Two-electron density-matrix bounds for nitroketene (C₂HNO₃), (10e, 9o)

The model geometry is planar Cs, with these bond lengths in Å: C1–O1 1.15; C1–C2 1.31; C2–N 1.43; N–O2 1.21; N–O3 1.21; C2–H 1.08. Angles: O1–C1–C2 180°, C1–C2–N 124°, O2–N–C2 116°, O3–N–C2 118°, H–C2–N 115°. Dihedral: C1–C2–N–O2 180°. H is the Coulomb Hamiltonian of 10 electrons in the 9 natural orbitals of a ¹A′ CASSCF/def2-SVP solution, with 17 inner orbitals (16 a′, 1 a″) kept full. This finite model is defined by its integrals in double precision, and its lower bounds say nothing about the continuum.

Orbitals (Cs labels; main atomic weights):
1 (a″): π(N–O); N 2p 53%, O3 2p 26%
2 (a′): σ(C1–O1); O1 2p 64%, C1 2p 22%
3 (a″): π(C1–O1); O1 2p 82%, C1 2p 12%
4 (a′): in-plane π(C1–O1); O1 2p 67%, C1 2p 31%
5 (a″): nonbonding π; O2 2p 52%, O3 2p 46%
6 (a″): π*(N–O); N 2p 40%, O2 2p 27%, O3 2p 25%
7 (a′): in-plane π*(C1–O1); C1 2p 61%, O1 2p 29%
8 (a″): π*(C1–O1, C1–C2); C1 2p 41%, C2 2p 19%, non-valence 25%
9 (a′): σ*(C1–O1); C1 2s 32%, C1 2p 20%, O1 2p 19%, non-valence 13%

The determinant Φ with occupations |222220000⟩ lies at −354.8920 hartree. E is H's lowest singlet eigenvalue, in millihartree (mEh) from there, and −E will be called the correlation energy. How closely does each positivity condition bound E, and what does it forbid?

Energy bounds are rounded outwards (lower ones down, upper ones up). The gaps and percentages that follow come from the printed numbers, and are rounded down where marked ≥.

⟨H⟩ is linear in the one- and two-electron density matrices (the moments), so its minimum under conditions that every state obeys is a lower bound, here certified in interval arithmetic. The minimizing moments are called the optimum. With annihilators a, occupations n = a†a and their total N, ⟨B†B⟩ ≥ 0 for any linear combination B of monomials aa (D), a†a† (Q) or a†a (G). For aaa (T1) or a†aa (T2), the three-electron terms cancel in ⟨B†B + BB†⟩ ≥ 0. The moments are spin-invariant, and obey the sum rules ⟨X(N − 10)⟩ = ⟨XS_z⟩ = 0 for X = 1 or a†a. So the 10 electrons form 15 singlet and 30 triplet pairs, and the 8 holes 10 and 18. The 906 distinct moments fill blocks of these sizes.
operators | A′ | A″
D, Q, spin 0 | 25 | 20
D, Q, spin 1 | 16 | 20
G, spin 0 | 41 | 40
G, spin 1 | 41 | 40
T1, spin 1/2 | 120 | 120
T1, spin 3/2 | 44 | 40
T2, spin 1/2 | 364 | 365
T2, spin 3/2 | 164 | 160

H couples Φ by V = 171 mEh to a function with occupations |222202000⟩ that lies Δ = 667 above it, so those two alone reach about Δ/2 − √(V² + Δ²/4) = −41. Full CI (2,676 ¹A′ functions) gives a state Ψ with the leading weights |222220000⟩ 0.899, |222202000⟩ 0.045, |222020200⟩ 0.013, |221120110⟩ 0.011, |212120101⟩ 0.0070, |022222000⟩ 0.0059 and occupations 1.987, 1.980, 1.968, 1.950, 1.905, 0.110, 0.050, 0.030, 0.021. Ψ proves E ≤ −169.695 and is numerically exact, so a lower bound's gap to that is its own slack. Among cheaper upper bounds, CISD (121 functions) gives −156.0, CISDT (541 functions) gives −156.8 and CISDTQ (1,395 functions) gives −169.13.

In the ladder, Pauli caps each spin orbital at one electron. An eigenvalue is the least value of a condition's mean square over B with coefficients of norm 1, and the last column has those below −10⁻⁵ of the next two conditions, at each optimum.
conditions | E ≥ | gap | gap over −E | seconds | eigenvalues
D | −11140 | 10970.305 | 6465% | 0.3 | Q −4.0, G −20
D+Pauli | −8717 | 8547.305 | 5037% | 0.4 | Q −1.0, G −7.9
DQ | −1103 | 933.305 | 550% | 0.4 | G −1.6, T1 −0.50
DG | −198.2 | 28.505 | 17% | 0.6 | Q −0.074, T1 −0.070
DQG | −174.25 | 4.555 | 2.7% | 0.6 | T1 −0.0031, T2 −0.0051
DQG+T1 | −172.70 | 3.005 | 1.8% | 1.4 | T2 −0.0018
DQG+T2 | −170.183 | 0.488 | 0.29% | 11 | –
DQG+T1+T2 | −170.183 | 0.488 | 0.29% | 13 | –

D alone lets orbital 1 [π(N–O)] hold 4.79 electrons, and Pauli closes 22% of the D gap.

The D+Pauli optimum violates Q, for example on orbital 1 [π(N–O)]. For B = a†₁↑a†₁↓, B†B = (1−n₁↑)(1−n₁↓) = 1 − n₁↑ − n₁↓ + n₁↑n₁↓ has the mean 0.007 in Ψ, but −0.995 in that optimum. In all, Q closes 89% of the D+Pauli gap. Imposing this inequality alone gives E ≥ −8240, or 6.3% of the gain from Q.

The DQ optimum violates G, for example on orbitals 5 [nonbonding π] and 9 [σ*(C1–O1)]. For B = a†₅↑a₉↓, B†B = (1−n₅↑)n₉↓ = n₉↓ − n₅↑n₉↓ has the rounded mean 0.000 in Ψ, but −0.372 in that optimum. In all, G closes 99.5% of the DQ gap. Imposing this inequality alone gains next to nothing. All of G on these 2 orbitals gains next to nothing.

The DG optimum violates Q, for example on orbitals 5 [nonbonding π] and 6 [π*(N–O)]. Take B₁ = a†₆↑a†₆↓ and B₂ = a†₅↑a†₅↓.
rounded mean of | Ψ | DG
B₁†B₁ = (1−n₆↑)(1−n₆↓) = 1 − n₆↑ − n₆↓ + n₆↑n₆↓ | 0.944 | 0.905
B₂†B₂ = (1−n₅↑)(1−n₅↓) = 1 − n₅↑ − n₅↓ + n₅↑n₅↓ | 0.048 | 0.035
B₁†B₂ = a₆↓a₆↑a†₅↑a†₅↓ = a†₅↑a†₅↓a₆↓a₆↑ | −0.211 | −0.230
In the last column the cross term's size exceeds the Cauchy–Schwarz limit √(0.905×0.035) = 0.178. For B = B₁ + 3B₂, ⟨B†B⟩ = 0.905 + 9×0.035 − 6×0.230 = −0.160, against 0.110 in Ψ. In all, Q closes 84% of the DG gap. Imposing this 2×2 block alone gives E ≥ −195.3, or 12% of the gain from Q. All of Q on these 2 orbitals gives E ≥ −195.1, or 13% of that gain.

The DQG optimum violates T1, for example on orbitals 4 [in-plane π(C1–O1)] and 7 [in-plane π*(C1–O1)]. For B = a₇↓a₇↑a₄↑ (braces are anticommutators), {B†, B} = n₄↑n₇↑n₇↓ + (1−n₄↑)(1−n₇↑)(1−n₇↓) = 1 − n₄↑ − n₇↑ − n₇↓ + n₄↑n₇↑ + n₄↑n₇↓ + n₇↑n₇↓ has the mean 0.0006 in Ψ, but −0.0009 in that optimum. In all, T1 closes 34% of the DQG gap. Imposing this inequality alone gives E ≥ −174.22, or 1.9% of the gain from T1. All of T1 on these 2 orbitals gives E ≥ −174.22, or 1.9% of that gain.

The DQG optimum violates T2, for example on orbitals 1 [π(N–O)], 4 [in-plane π(C1–O1)] and 5 [nonbonding π]. Take B₁ = a†₅↓a₄↑a₁↓ and B₂ = a†₁↑a₅↑a₄↑.
rounded mean of | Ψ | DQG
{B₁†, B₁} = n₁↓n₄↑(1−n₅↓) + (1−n₁↓)(1−n₄↑)n₅↓ = n₅↓ + n₁↓n₄↑ − n₁↓n₅↓ − n₄↑n₅↓ | 0.0466 | 0.0510
{B₂†, B₂} = (1−n₁↑)n₄↑n₅↑ + n₁↑(1−n₄↑)(1−n₅↑) | 0.0076 | 0.0034
{B₁†, B₂} = −[n₄↑ + (1−n₄↑)]a†₁↑a†₁↓a₅↓a₅↑ = −a†₁↑a†₁↓a₅↓a₅↑ | −0.0175 | −0.0176
In the last column the cross term's size exceeds the Cauchy–Schwarz limit √(0.0510×0.0034) = 0.0132. For B = B₁ + 3B₂, ⟨B†B + BB†⟩ = 0.0510 + 9×0.0034 − 6×0.0176 = −0.0240, against 0.0100 in Ψ. In all, T2 closes 89% of the DQG gap. Imposing this 2×2 block alone gains next to nothing. All of T2 on these 3 orbitals gains next to nothing.

The DQG+T1 optimum violates T2, for example on orbitals 1 [π(N–O)], 5 [nonbonding π] and 7 [in-plane π*(C1–O1)]. Take B₁ = a†₁↑a₇↑a₅↑ and B₂ = a†₅↓a₇↑a₁↓.
rounded mean of | Ψ | DQG+T1
{B₁†, B₁} = (1−n₁↑)n₅↑n₇↑ + n₁↑(1−n₅↑)(1−n₇↑) = n₁↑ − n₁↑n₅↑ − n₁↑n₇↑ + n₅↑n₇↑ | 0.0466 | 0.0495
{B₂†, B₂} = n₁↓(1−n₅↓)n₇↑ + (1−n₁↓)n₅↓(1−n₇↑) | 0.0076 | 0.0049
{B₁†, B₂} = [n₇↑ + (1−n₇↑)]a†₅↑a†₅↓a₁↓a₁↑ = a†₅↑a†₅↓a₁↓a₁↑ | 0.0175 | 0.0174
In the last column the cross term's size exceeds the Cauchy–Schwarz limit √(0.0495×0.0049) = 0.0156. For B = B₁ − 3B₂, ⟨B†B + BB†⟩ = 0.0495 + 9×0.0049 − 6×0.0174 = −0.0108, against 0.0100 in Ψ. In all, T2 closes 84% of the DQG+T1 gap. Imposing this 2×2 block alone gains next to nothing. All of T2 on these 3 orbitals gains next to nothing.

The optima's moments, here and above, are uncertified. In this selection, n with no arrow counts both spins, and S is an orbital's spin.
rounded mean of | Ψ | DQG+T1+T2 | DQG+T1 | DQG | DQ
n₁ | 1.987 | 1.987 | 1.987 | 1.985 | 1.362
n₂ | 1.980 | 1.980 | 1.979 | 1.978 | 1.640
n₃ | 1.968 | 1.967 | 1.966 | 1.966 | 1.664
n₄ | 1.950 | 1.950 | 1.947 | 1.946 | 1.593
n₅ | 1.905 | 1.905 | 1.904 | 1.903 | 1.007
n₆ | 0.110 | 0.110 | 0.111 | 0.111 | 0.996
n₇ | 0.050 | 0.050 | 0.054 | 0.057 | 0.948
n₈ | 0.030 | 0.031 | 0.032 | 0.032 | 0.429
n₉ | 0.021 | 0.021 | 0.021 | 0.022 | 0.360
a†₆↑a†₆↓a₅↓a₅↑ | −0.211 | −0.211 | −0.212 | −0.213 | 0.000
a†₇↑a†₇↓a₄↓a₄↑ | −0.117 | −0.118 | −0.122 | −0.123 | −0.078
a†₆↑a†₆↓a₁↓a₁↑ | −0.077 | −0.077 | −0.076 | −0.077 | −0.001
S₄·S₇ | −0.013 | −0.013 | −0.013 | −0.012 | −0.003
S₃·S₈ | −0.011 | −0.011 | −0.012 | −0.011 | −0.025

So −170.183 ≤ E ≤ −169.695. CISD provably holds at least 156.0/174.25 ≥ 89.5% of the correlation energy by DQG, and 156.0/170.183 ≥ 91.6% by DQG+T1+T2.